Extending a lower bound as orbitals are added: two N–H σ bonds and one lone pair of the molecule NC=CF with its N–H6 bond stretched to 2.35 Å

The molecule C₂H₄FN (SMILES NC=CF, with its heavy atoms numbered from the left), with its N–H6 bond stretched from 1.01 to 2.35 Å. Bond lengths in Å: N–H5 1.01. We keep 6 electrons in 5 localized RHF/6-31G orbitals, and freeze the other 26. Filled in the mean field: 1 = σ(N–H5), 2 = sp(N), 3 = σ(N–H6). Empty: 4 = σ*(N–H6), 5 = σ*(N–H5).

Let a_p and b_p remove an up and a down electron from orbital p, and E_pq = a_p†a_q + b_p†b_q. Then H = Σ h_pq E_pq + ½ Σ (pq|rs) (E_pq E_rs − δ_qr E_ps) is defined by these rounded integrals, with h_pq = h_qp and (pq|rs) = (qp|rs) = (rs|pq). Any others are set to zero. That can drop small repulsion integrals. With that and the rounding, this H is only a model of the active space. Energies are in millihartree.
h11 = −3379, h22 = −3092, h33 = −2333, h44 = −2172, h55 = −2256, h12 = −216, h13 = −7, h14 = −12, h15 = −447, h23 = −35, h24 = −84, h25 = −46, h34 = −678, h35 = 10, h45 = 18
(11|11) = 767, (11|22) = 515, (11|33) = 387, (11|44) = 375, (11|55) = 680, (22|22) = 744, (22|33) = 422, (22|44) = 413, (22|55) = 488, (33|33) = 418, (33|44) = 430, (33|55) = 357, (44|44) = 470, (44|55) = 347, (55|55) = 665
(12|12) = 31, (13|13) = 27, (14|14) = 25, (15|15) = 170, (23|23) = 36, (24|24) = 31, (25|25) = 30, (34|34) = 184, (35|35) = 13, (45|45) = 15
(11|12) = 23, (11|13) = −12, (11|14) = −2, (11|15) = 57, (11|23) = −11, (11|24) = 7, (11|25) = 36, (11|34) = 173, (11|35) = 14, (11|45) = −6, (22|12) = 35, (22|13) = −5, (22|14) = −4, (22|15) = 136, (22|23) = −2, (22|24) = 24, (22|25) = −2, (22|34) = 177, (22|35) = −14, (22|45) = −20, (33|12) = 11, (33|13) = 13, (33|14) = 11, (33|15) = 76, (33|23) = 19, (33|24) = 19, (33|25) = −3, (33|34) = 35, (33|35) = −4, (33|45) = −3, (44|12) = 12, (44|13) = 11, (44|14) = 10, (44|15) = 83, (44|23) = 19, (44|24) = 19, (44|25) = −2, (44|34) = −2, (44|35) = −5, (44|45) = −4, (55|12) = 15, (55|13) = −16, (55|14) = −5, (55|15) = 9, (55|23) = −8, (55|24) = 8, (55|25) = 30, (55|34) = 153, (55|35) = 14, (55|45) = −8
(12|13) = −4, (12|15) = 15, (12|23) = −2, (12|25) = 23, (12|34) = 9, (12|35) = −2, (13|14) = 25, (13|15) = 12, (13|23) = 15, (13|24) = 14, (13|25) = −4, (13|34) = 2, (13|35) = 12, (13|45) = 15, (14|15) = 5, (14|23) = 15, (14|24) = 14, (14|35) = 13, (14|45) = 16, (15|24) = 7, (15|25) = −7, (15|34) = 59, (15|35) = −13, (15|45) = −7, (23|24) = 31, (23|25) = −6, (23|34) = −7, (23|35) = 5, (23|45) = 8, (24|25) = −6, (24|34) = 11, (24|35) = 5, (24|45) = 7, (25|34) = 3, (25|35) = 2, (25|45) = 2, (34|45) = −7, (35|45) = 13

We have numbered the empty orbitals roughly in order of falling occupation, from a preliminary diagonalization of the whole active space. We begin with orbitals 1 to 4, dropping every term of H that has another, and then bring back orbital 5. H, E₀, the operators and the sums over orbitals always refer to the orbitals kept so far.

E₀ is the lowest energy of this finite-basis H for 6 electrons with total spin 0. ⟨H⟩ is linear in the moments γ_pq = ⟨E_pq⟩ and Γ(pq|rs) = ⟨E_pq E_rs⟩ − δ_qr γ_ps, the spin-free one- and two-electron reduced density matrices (RDMs). As H is real, we can take the state to be real, with γ_pq = γ_qp and Γ(pq|rs) = Γ(rs|pq) = Γ(qp|sr). Minimizing ⟨H⟩ over all values of the moments that meet a chosen set of necessary conditions is a semidefinite program, and gives a lower bound (the variational 2-RDM method, or bootstrap).

Our operators are the excitations E_pq, the triplet excitations M_pq = √6 b_p†a_q, the singlet pairs S_pq = b_q a_p + b_p a_q, the triplet pairs T_pq = √6 a_q a_p, the hole pairs S† and T†, and c_p = √2 a_p and c†. The square roots only clear fractions. Averaging a state over all directions of its spin leaves γ and Γ unchanged, so we always do so, for trial states too. Then γ and Γ determine the averages of our operators' products. Normal ordering gives
⟨E_pq†E_rs⟩ = δ_pr γ_qs + Γ(qp|rs)
⟨M_pq†M_rs⟩ = 3δ_pr γ_qs − Γ(qp|rs) − 2Γ(qs|rp)
⟨T_pq†T_rs⟩ = Γ(pr|qs) − Γ(ps|qr)
For holes, add 2δ_pq w_rs + 2δ_rs w_pq − δ_ps w_rq − δ_rq w_ps to each Γ(pq|rs), where w = δ − γ.

The N-representability conditions that we impose are:
- Sum rules, two for the number of electrons and one for the total spin: Σ γ_pp = 6, Σ_r Γ(pq|rr) = 5γ_pq and Σ_r Γ(pr|rq) = −γ_pq.
- Box bounds: 0 ≤ γ_pp ≤ 2, 0 ≤ Γ(pp|qq) ≤ 4, and any other γ is within ±1 and Γ within ±2.
- ⟨A†A⟩ ≥ 0 for each single operator A above.
- The square O†O has ⟨O†O⟩ ≥ 0 for every real combination O of the operators in a chosen basis, so that their moment matrix ⟨A†B⟩ is positive semidefinite. It has a block for each type of operator, and the constant 1 counts as type E. Complete blocks give the P (S, T), Q (S†, T†) and G (E, M) conditions. With only two holes, as at the start, Q alone would already be exact.

This H is small enough to diagonalize, so we do that first. To make a trial state, we take the main kets of the exact lowest state, and optimize and round their amplitudes. This trial state, which we don't normalize, gives an upper bound. In its kets, pq creates the singlet pair a_p†b_q† + a_q†b_p†, and pp creates a_p†b_p†.
ψ = 100|11 22 33⟩ − 48|11 22 44⟩ − 5|11 22 34⟩ + 4|11 24 33⟩ − 2|11 23 44⟩ − 2|11 33 44⟩ − |14 22 33⟩ − |22 33 44⟩
Its energy is U ≈ −10659.782, and its correlation energy, counted from its first ket, is 89. The orbitals hold 2.00, 2.00, 1.62 and 0.38 electrons. By the gap we mean U minus the lower bound, and by a gain or loss a rise or fall of the lower bound. We also solve with complete blocks beforehand, and use that bound and E₀ to judge our progress and decide when to stop.

We start with an empty basis. The bound is then −14520.

At each step we look for single operators or small groups that would rule out the current minimizer, and shortlist them, mainly by cheap estimates that use ψ. We try each candidate by solving again, and keep the one that raises the bound most per operator. Those that we show or work through are picked afterwards: the winner, and a sample that favours large gains and violations. Choices are made before rounding, and ties or very near ties are broken arbitrarily. Gains, losses and computed bounds follow from the rounded gaps, so a very small gain or loss shows as zero. Moments, matrix entries, weights and other diagnostics are each rounded from unrounded values, so they can disagree in the last digits, or show as zero when small. Numbers are computed in floating point unless they are called proved. Proved bounds are rounded outwards, and the windows between them come from the printed numbers, as do percentages. By the minimizer we mean the optimal moments, taken near their analytic centre if they aren't unique.

In tables, O combines the new operators, and perhaps some already in the basis, so that its square has a negative average at the minimizer.

Steps 1 to 6, showing only what we keep:
step | gap | add | O | ⟨O†O⟩ | in ψ | gain
1 | 3860 | M22, M34 | M22 − M34 | −12 | 1.1 | 689
2 | 3171 | M11 | M11 − M34 | −12 | 1.1 | 651
3 | 2520 | M43 | M34 − 0.6 M43 | −5.0 | 0.07 | 231
4 | 2289 | M12 | M12 − 0.8 M34 | −8.0 | 0.72 | 197
5 | 2092 | M21 | M12 − 0.9 M21 | −10 | <0.1 | 361
6 | 1731 | M13 | M13 + 0.7 M22 − 0.7 M34 | −16 | 0.5 | 264

The dual solution is a certificate: it writes ⟨H⟩ as the bound plus nonnegative terms, such as weighted squares. A term's slack is its value in ψ, so the slacks add up to the gap and show where the bound, or ψ, falls short. In a tight certificate, an operator's square can therefore have a large weight only if the operator nearly annihilates ψ. A certificate's split into squares isn't unique, so squares that we quote in different places can come from different splits.

Step 7. The gap is 1467. We try 22 candidates, and show 8.
Terms with most slack, taking at most one from each block: 74(2 − Γ(34|44)) has 145; 62(2 + Γ(23|24)) has 124.
(a) The minimizer has Γ(13|23) = −2 (0.00 in ψ; coefficient 30 in ⟨H⟩, counting every term with this moment) and Γ(12|32) = 2 (0.00 in ψ; coefficient −4 in ⟨H⟩). For A = M32, B = M13 and C = M21,
⟨A†A⟩ = 3γ22 − 2Γ(22|33) − Γ(23|32) = 2.14
⟨A†B⟩ = −3Γ(13|23) = 6, ⟨B†B⟩ = 3γ33 − 2Γ(11|33) − Γ(13|31) = 0.42
⟨A†C⟩ = −3Γ(12|32) = −6, ⟨B†C⟩ = −3Γ(12|13) = 0.55, ⟨C†C⟩ = 3γ11 − 2Γ(11|22) − Γ(12|21) = 1.30
So O = A − 0.8B + 0.7C has ⟨O†O⟩ = −16, against 1.1 in ψ.
Adding M32 would constrain Γ(22|23), Γ(13|23), Γ(23|34), Γ(13|22) and 4 more, whose box-bound terms have slack 83 + 60 + 36 + 35 + 67 = 281. It gains 198.
(b) The minimizer has Γ(13|24) = −2 (0.00 in ψ; coefficient 28 in ⟨H⟩) and Γ(14|23) = −2 (0.00 in ψ; coefficient 30 in ⟨H⟩). For A = M14, B = M24, C = M31 and D = M32,
⟨A†A⟩ = 3γ44 − 2Γ(11|44) − Γ(14|41) = 0
⟨A†B⟩ = −2Γ(12|44) − Γ(14|42) = −0.31, ⟨B†B⟩ = 3γ44 − 2Γ(22|44) − Γ(24|42) = 0
⟨A†C⟩ = −3Γ(13|14) = 6, ⟨B†C⟩ = −Γ(13|24) − 2Γ(14|23) = 6, ⟨C†C⟩ = 3γ11 − 2Γ(11|33) − Γ(13|31) = 2.14
⟨A†D⟩ = −2Γ(13|24) − Γ(14|23) = 6, ⟨B†D⟩ = −3Γ(23|24) = 6, ⟨C†D⟩ = 3γ12 − 2Γ(12|33) − Γ(13|32) = −1.09, ⟨D†D⟩ = 3γ22 − 2Γ(22|33) − Γ(23|32) = 2.14
So O = A + B − 0.9C − 0.9D has ⟨O†O⟩ = −42, against 1.8 in ψ.
Adding M14, M24, M31 and M32 would constrain Γ(23|24), Γ(13|14), Γ(22|23), Γ(13|23) and 23 more, whose box-bound terms have slack 124 + 100 + 83 + 60 + 555 = 922. They gain 887.
Gains from other candidates: M14, M24 and M32 → 628; M42 → 199; M44 → 114; S34 and S44 → 114; S11† and S34† → 100; S12†, S22†, S33† and S34† → 513.
We keep M14, M24, M31 and M32. The new certificate has M31 in the square of M43 − 0.94 M22 − 0.73 M11 + 0.68 M31 − 0.63 M14 + …, with weight 19, and its cross terms with M31 supply all of the coefficient 50 of Γ(13|14) in ⟨H⟩.

Steps 8 to 13, showing only what we keep:
step | gap | add | O | ⟨O†O⟩ | in ψ | gain
8 | 580 | M23 | M23 − 0.9 M32 | −8.3 | 1.0 | 229
9 | 351 | M33 | M33 − 0.8 M43 | −7.4 | 2.7 | 146
10 | 205.2 | M42 | M14 − 0.9 M42 | −10 | 3.9 | 115.8
11 | 89.4 | M41 | M14 − 0.9 M41 | −8.8 | 3.8 | 48.7
12 | 40.7 | S22†, S34† | S34† + 0.9 S22† | −1.1 | <0.01 | 22.8
13 | 17.89 | S33†, S44† | S34† − 0.8 S33† − 0.7 S44† | −0.74 | 0.23 | 12.88

With 19 operators added, the gap is 5.01. We stop here to keep the program small. We try removing each operator in turn, but drop none.

The sum-of-squares certificate for the conditions that we chose, rounded to rational numbers and verified in exact arithmetic, proves E₀ ≥ −10664.79.

With the trial state, we have proved −10664.79 ≤ E₀ ≤ −10659.78, a window of 5.01, or 5.6% of ψ's correlation energy. Our earlier diagonalization gave E₀ ≈ −10659.83, so the lower bound is off by 4.96 and the upper by 0.05.

Now bring back orbital 5, σ*(N–H5). That can lower E₀, so the last lower bound need not hold.

As before, we first diagonalize H, solve with complete blocks, and make a trial state:
ψ = 200|11 22 33⟩ − 95|11 22 44⟩ − 17|22 33 55⟩ − 10|11 22 34⟩ + 9|11 24 33⟩ + 9|22 44 55⟩ − 5|11 23 44⟩ + 5|13 22 45⟩ − 4|11 22 45⟩ − 4|11 33 44⟩ − 3|11 33 55⟩ − 3|14 22 33⟩ + 2|11 44 55⟩ − 2|12 33 55⟩ − 2|13 22 55⟩ − 2|22 33 44⟩ − |11 24 35⟩ + |11 33 45⟩ + |12 44 55⟩ + |13 22 44⟩ + |14 22 55⟩ − |15 22 34⟩ + |15 22 44⟩ − |15 24 33⟩ − |24 33 55⟩
Its energy is U ≈ −10679.034, and its correlation energy, counted from its first ket, is 108. The orbitals hold 1.98, 1.99, 1.63, 0.38 and 0.02 electrons.

With the basis that we have, the bound is −14850.

No operator in the basis acts on the new orbital yet. So for as long as box bounds account for over 30% of the gap, we try whole classes of operators that do, and keep the class that gains most per operator if it closes at least a fifth of the gap. The gap is 4171.
Slack in each block or other part of the certificate, leaving out any that rounds to zero: box bounds 3899, single operators 7, M 141, S† 124.
Terms with most slack: 172(2 − Γ(15|55)) has 344; 170(2 + Γ(15|15)) has 311.
The off-diagonal moments that lower the minimizer's energy most, relative to ψ, are γ34 = 0.67 (−0.04 in ψ; coefficient −1356 in ⟨H⟩), γ15 = 1 (0.00 in ψ; coefficient −894 in ⟨H⟩), Γ(15|22) = −2 (0.00 in ψ; coefficient 272 in ⟨H⟩) and Γ(34|55) = −1.33 (0.00 in ψ; coefficient 306 in ⟨H⟩).
add | gain
E15, E25, E35, E45 | 346
E15, E25, E35, E45, E51, E52, E53, E54, E55 | 1429
E51, E52, E53, E54 | 69
M15, M25, M35, M45 | 2911
M15, M25, M35, M45, M51, M52, M53, M54, M55 | 4041
M51, M52, M53, M54 | 2304
S15, S25, S35, S45, S55 | 931
S15†, S25†, S35†, S45†, S55† | 1361
T15, T25, T35, T45 | 111
T15†, T25†, T35†, T45† | 109
We keep M15, M25, M35 and M45.

The gap is 1260.
Slack by part: box bounds 1036, single operators 2, M 215, S† 7.
Off the diagonal, the energy is lowered most by Γ(15|22) = −2 (0.00 in ψ; coefficient 272 in ⟨H⟩), Γ(15|15) = −2 (−0.17 in ψ; coefficient 170 in ⟨H⟩), Γ(15|33) = −2 (0.00 in ψ; coefficient 152 in ⟨H⟩) and Γ(15|44) = −1.48 (0.00 in ψ; coefficient 166 in ⟨H⟩).
add | gain
E15, E25, E35, E45 | 111
E15, E25, E35, E45, E51, E52, E53, E54, E55 | 960
E51, E52, E53, E54 | 37
M51, M52, M53, M54 | 887
M51, M52, M53, M54, M55 | 1130
S15, S25, S35, S45, S55 | 419
S15†, S25†, S35†, S45†, S55† | 610
T15, T25, T35, T45 | 66
T15†, T25†, T35†, T45† | 101
We keep M51, M52, M53, M54 and M55.

If a square averages to −v at the minimizer, forcing it up to zero should raise the bound by about kv²/2, where k is its stiffness. A new operator often gains more than that, since it allows other squares too. One extra solve gives the stiffness of every square: 1/k = gᵀ(∇²Φ)⁻¹g, where g is the gradient of that average with respect to the independent moments, and Φ = −μ Σ log det is the interior-point solver's barrier, summed over the blocks and scalar inequalities, at the central path's point with μ = gap/200. These estimates can be a poor guide, so we leave them out at steps where box bounds account for much of the gap.

Step 1. The gap is 129.9. We try 22 candidates, and show 8.
add | lowest eigenvector of the enlarged matrix | eigenvalue −v | eigenvector's square in ψ | k | kv²/2 | gain
E15, E34, E43 | 0.7 E15 + 0.5 E34 + 0.5 E43 | −0.61 | 0.092 | 150 | 28 | 23.2
S33, S34, S44 | 0.7 S34 − 0.6 S44 − 0.3 S33 | −0.50 | 0.024 | 170 | 21 | 23.3
S11† | 0.6 S11† + 0.6 S22† + 0.4 S33† + 0.3 S34† + … | −0.38 | 0.039 | 230 | 17 | 11.2
S11†, S55† | 0.7 S11† + 0.5 S22† + 0.3 S33† + 0.3 S55† + … | −0.74 | 0.28 | 100 | 27 | 22.0
S13† | 0.7 S13† + 0.6 S34† − 0.2 S22† + 0.2 S33† + … | −0.12 | 0.041 | 110 | 0.8 | 1.3
S15† | 0.7 S15† + 0.5 S22† + 0.3 S33† + 0.3 S34† + … | −0.34 | 0.013 | 240 | 14 | 13.3
S23† | 0.6 S23† + 0.4 S44† + 0.4 S22† + 0.4 S33† + … | −0.12 | 0.16 | 230 | 1.7 | 2.3
T12†, T15† | 0.7 T15† + 0.7 T12† | −0.65 | 0.003 | 55 | 12 | 10.9
We keep S15†, which puts a singlet pair into σ(N–H5) and σ*(N–H5). Since S15† puts an electron into the nearly full σ(N–H5), it nearly annihilates ψ, and its square averages to only 0.0028 there. The new certificate has S15† in the square of S15† + 0.13 S34† + 0.13 S22† + 0.023 S44† + …, with weight 256, and its cross terms with S15† supply 23 of the coefficient 32 of Γ(14|54) in ⟨H⟩.

Step 2. The gap is 116.6. We try 22 candidates, and show 7.
Slack by part: M 112, S† 5.
Terms with most slack: the square of M15 + 0.41 M55 − 0.37 M14 + 0.29 M33 + … with weight 77 has 46.
add | eigenvector | −v | in ψ | k | kv²/2 | gain
E15, E34, E43 | 0.7 E15 + 0.5 E34 + 0.5 E43 | −0.58 | 0.083 | 150 | 25 | 24.8
E15, E34, E43, E51 | 0.6 E15 + 0.5 E34 + 0.4 E43 + 0.4 E51 | −0.95 | 0.21 | 86 | 39 | 40.6
E15, E34, E51 | 0.7 E15 + 0.6 E34 + 0.4 E51 | −0.44 | 0.35 | 200 | 19 | 22.9
S11†, S55† | 0.8 S11† − 0.4 S15† + 0.3 S55† + 0.3 S22† + … | −0.36 | 0.22 | 240 | 16 | 15.7
S14† | 0.6 S33† + 0.6 S14† + 0.4 S44† − 0.4 S34† + … | −0.080 | 0.032 | 200 | 0.6 | 1.5
S55† | 0.9 S15† − 0.3 S22† − 0.2 S55† − 0.1 S33† + … | −0.088 | 0.10 | 710 | 2.7 | 5.4
T13†, T24†, T34† | 0.7 T34† + 0.7 T24† − 0.3 T13† | −0.58 | 0.004 | 59 | 10 | 9.2
We keep E15, E34, E43 and E51.

Step 3. The gap is 76.0. We try 37 candidates, and show 8.
Slack by part: E 9, M 63, S† 4.
Terms with most slack: the square of M13 + 0.86 M12 + 0.83 M35 + 0.79 M24 + … with weight 14 has 18; the square of E15 + 0.47 E34 + 0.34 E43 + 0.33 E51 with weight 69 has 9.
add | eigenvector | −v | in ψ | k | kv²/2 | gain
E12 | 0.7 E15 − 0.6 E12 + 0.4 E34 + 0.3 E43 + … | −0.18 | 0.046 | 270 | 4.4 | 8.1
E24 | 0.8 E15 + 0.4 E34 + 0.3 E24 + 0.3 E43 + … | −0.056 | 0.10 | 610 | 1.0 | 2.3
E33 | 0.8 E15 + 0.5 E34 + 0.3 E43 − 0.1 E33 + … | −0.022 | 0.13 | 2600 | 0.6 | 1.2
S11† | 0.6 S11† + 0.5 S33† + 0.4 S22† + 0.3 S34† + … | −0.15 | 0.034 | 280 | 3.2 | 3.5
S11†, S55† | 0.8 S11† + 0.3 S33† + 0.3 S22† − 0.3 S15† + … | −0.38 | 0.16 | 230 | 17 | 15.9
S13† | 0.6 S13† + 0.6 S34† + 0.3 S33† − 0.2 S22† + … | −0.20 | 0.010 | 420 | 8.4 | 9.3
S24† | 0.6 S33† − 0.5 S24† + 0.4 S44† − 0.4 S34† + … | −0.23 | 0.076 | 150 | 4.0 | 5.8
T12†, T15†, T23† | 0.6 T12† + 0.5 T15† + 0.5 T23† | −0.70 | 0.002 | 76 | 19 | 19.2
We keep S13†, which puts a singlet pair into σ(N–H5) and σ(N–H6). Since S13† puts an electron into the nearly full σ(N–H5), it nearly annihilates ψ, and its square averages to only 0.0086 there. The new certificate has S13† in the square of S34† + 0.55 S13† + 0.54 S15† + 0.05 S33† + …, with weight 65, and its cross terms with S13† supply 7.2 of the coefficient 26 of Γ(13|33) in ⟨H⟩.

Step 4. The gap is 66.7. We try 36 candidates, and show 6.
add | eigenvector | −v | in ψ | k | kv²/2 | gain
E12 | 0.7 E15 − 0.6 E12 + 0.3 E34 + 0.3 E43 + … | −0.19 | 0.043 | 270 | 4.9 | 8.4
E14 | 0.8 E15 + 0.5 E34 − 0.3 E14 + 0.3 E43 + … | −0.019 | 0.060 | 2100 | 0.4 | 0.9
E33 | 0.8 E15 + 0.5 E34 + 0.3 E43 − 0.08 E33 + … | −0.017 | 0.11 | 3400 | 0.5 | 0.9
E42 | 0.8 E15 + 0.4 E34 + 0.3 E51 + 0.1 E42 + … | −0.028 | 0.11 | 1400 | 0.5 | 1.3
S11†, S55† | 0.8 S11† + 0.3 S22† + 0.3 S55† − 0.3 S15† + … | −0.41 | 0.15 | 250 | 21 | 17.7
T13†, T24†, T34† | 0.7 T24† + 0.7 T34† − 0.3 T13† | −0.56 | 0.004 | 73 | 11 | 8.7
We keep S11† and S55†.

Step 5. The gap is 49.0. We try 34 candidates, and show 10.
Terms with most slack: the square of M12 + 0.85 M22 + 0.76 M14 + 0.76 M24 + … with weight 14 has 10; the square of S15† − 0.89 S11† − 0.34 S22† − 0.26 S55† + … with weight 53 has 7; the square of E15 + 0.51 E34 + 0.34 E43 + 0.26 E51 with weight 77 has 5.
(a) The minimizer has γ22 = 1.71 (1.99 in ψ) and Γ(12|51) = 0.14 (0.00 in ψ; coefficient 30 in ⟨H⟩). For A = E12, B = E15, C = E34 and D = E43,
⟨A†A⟩ = γ22 + Γ(12|21) = 0.17
⟨A†B⟩ = γ25 + Γ(12|51) = 0.15, ⟨B†B⟩ = γ55 + Γ(15|51) = 0.17
⟨A†C⟩ = Γ(12|43) = 0.15, ⟨B†C⟩ = Γ(15|43) = −0.02, ⟨C†C⟩ = γ44 + Γ(34|43) = 0.48
⟨A†D⟩ = Γ(12|34) = 0.21, ⟨B†D⟩ = Γ(15|34) = −0.16, ⟨C†D⟩ = Γ(34|34) = −0.54, ⟨D†D⟩ = γ33 + Γ(34|43) = 1.27
So O = A − 0.8B − 0.7C − 0.5D has ⟨O†O⟩ = −0.36, against 0.070 in ψ.
Adding E12 would give the enlarged matrix the lowest eigenvalue −0.19, whose eigenvector's square has stiffness 340, which suggests a gain of 6.1. It gains 10.4.
(b) The minimizer has Γ(11|22) = 3.17 (3.95 in ψ) and γ55 = 0.16 (0.02 in ψ). For A = T15† and B = T12†,
⟨A†A⟩ = 6 − 3γ11 − 3γ55 + Γ(11|55) − Γ(15|51) = 0
⟨A†B⟩ = −3γ25 + Γ(11|25) − Γ(12|51) = −0.34, ⟨B†B⟩ = 6 − 3γ11 − 3γ22 + Γ(11|22) − Γ(12|21) = 0.07
So O = A + 0.9B has ⟨O†O⟩ = −0.56, against 0.006 in ψ.
Adding T12† and T15† would give eigenvalue −0.31 and stiffness 130, so we expect 6.2. They gain 9.2.
Gains from other candidates: the constant → 1.5; E25 → 1.9; E35 → 1.2; S11, S15 and S55 → 8.9; S12† → 4.3; S23† → 5.1; S24† → 3.8; T15† and T25† → 7.9.
We keep E12, which moves an electron from sp(N) to σ(N–H5).

Step 6. The gap is 38.6. We try 34 candidates, and show 8.
add | eigenvector | −v | in ψ | k | kv²/2 | gain
E14 | 0.6 E14 − 0.5 E15 − 0.5 E34 + 0.3 E12 + … | −0.032 | 0.013 | 790 | 0.4 | 1.3
E25 | 0.7 E25 − 0.6 E15 − 0.2 E34 + 0.2 E12 + … | −0.085 | 0.014 | 270 | 1.0 | 1.4
E44 | 0.7 E15 + 0.5 E34 + 0.3 E43 − 0.2 E44 + … | −0.023 | 0.049 | 1600 | 0.4 | 1.2
S11, S15, S55 | 0.8 S55 − 0.6 S15 + 0.2 S11 | −0.18 | 0.030 | 340 | 5.5 | 6.2
S12† | 0.7 S12† + 0.5 S33† + 0.3 S34† + 0.3 S44† + … | −0.19 | 0.011 | 150 | 2.7 | 4.6
S14† | 0.6 S14† + 0.5 S33† + 0.5 S13† + 0.3 S44† + … | −0.12 | 0.013 | 470 | 3.4 | 4.7
S23† | 0.7 S23† + 0.5 S33† + 0.4 S44† + 0.3 S13† + … | −0.14 | 0.050 | 330 | 3.2 | 4.8
T24†, T34† | 0.7 T24† + 0.7 T34† | −0.34 | 0.004 | 72 | 4.2 | 4.5
We keep S23†, which puts a singlet pair into sp(N) and σ(N–H6).

Steps 7 to 10, showing only what we keep:
step | gap | add | O | ⟨O†O⟩ | in ψ | gain
7 | 33.8 | S12† | S12† + 0.9 S33† + 0.5 S44† | −0.31 | 0.021 | 5.7
8 | 28.11 | S24† | S23† + 0.7 S24† | −0.13 | 0.001 | 4.18
9 | 23.93 | S45† | S13† + 0.8 S33† + 0.7 S23† + 0.4 S44† + 0.2 S45† | −0.10 | 0.024 | 2.95
10 | 20.98 | E11, E33, E44, E55 | E55 + 0.7 E11 − 0.7 E33 − 0.7 E44 | −0.11 | 0.011 | 7.14

With 26 operators added, the gap is 13.84. We stop here to keep the program small. We try removing each operator in turn, but drop none.

The sum-of-squares certificate for the conditions that we chose, rounded to rational numbers and verified in exact arithmetic, proves E₀ ≥ −10692.88. These are some of its main squares:
weight | operator | slack
189 | E15 + 0.27 E34 − 0.23 E12 + 0.19 E43 + … | 1.3
99 | S34† − 0.35 S33† + 0.26 S15† + 0.23 S24† + … | 0.4
88 | M11 + 0.49 M33 − 0.44 M34 + 0.4 M55 + … | 0.6
57 | E55 − 0.87 E44 + 0.84 E11 − 0.81 E33 + … | 0.6
16 | S22† + 0.98 S33† + 0.88 S23† + 0.56 S24† + … | 0.2
The sum E11 + E55 counts the electrons in σ(N–H5) and σ*(N–H5) together, and that number fluctuates much less than its parts: its variance is 0.0029 in ψ, against 0.035 for E55 alone.

With the trial state, we have proved −10692.88 ≤ E₀ ≤ −10679.03, a window of 13.85, or 13% of ψ's correlation energy. Our earlier diagonalization gave E₀ ≈ −10679.48, so the lower bound is off by 13.40 and the upper by 0.45.

Here is a summary, with the gaps that complete blocks would leave, alone and with the T1 and T2 conditions (⟨O†O + OO†⟩ ≥ 0 for every cubic O):
orbitals | operators kept | gap | with P, Q and G | with T1 and T2 too
4 | 19 | 5.01 | 0.049 | 0.049
5 | 45 | 13.84 | 3.08 | 0.464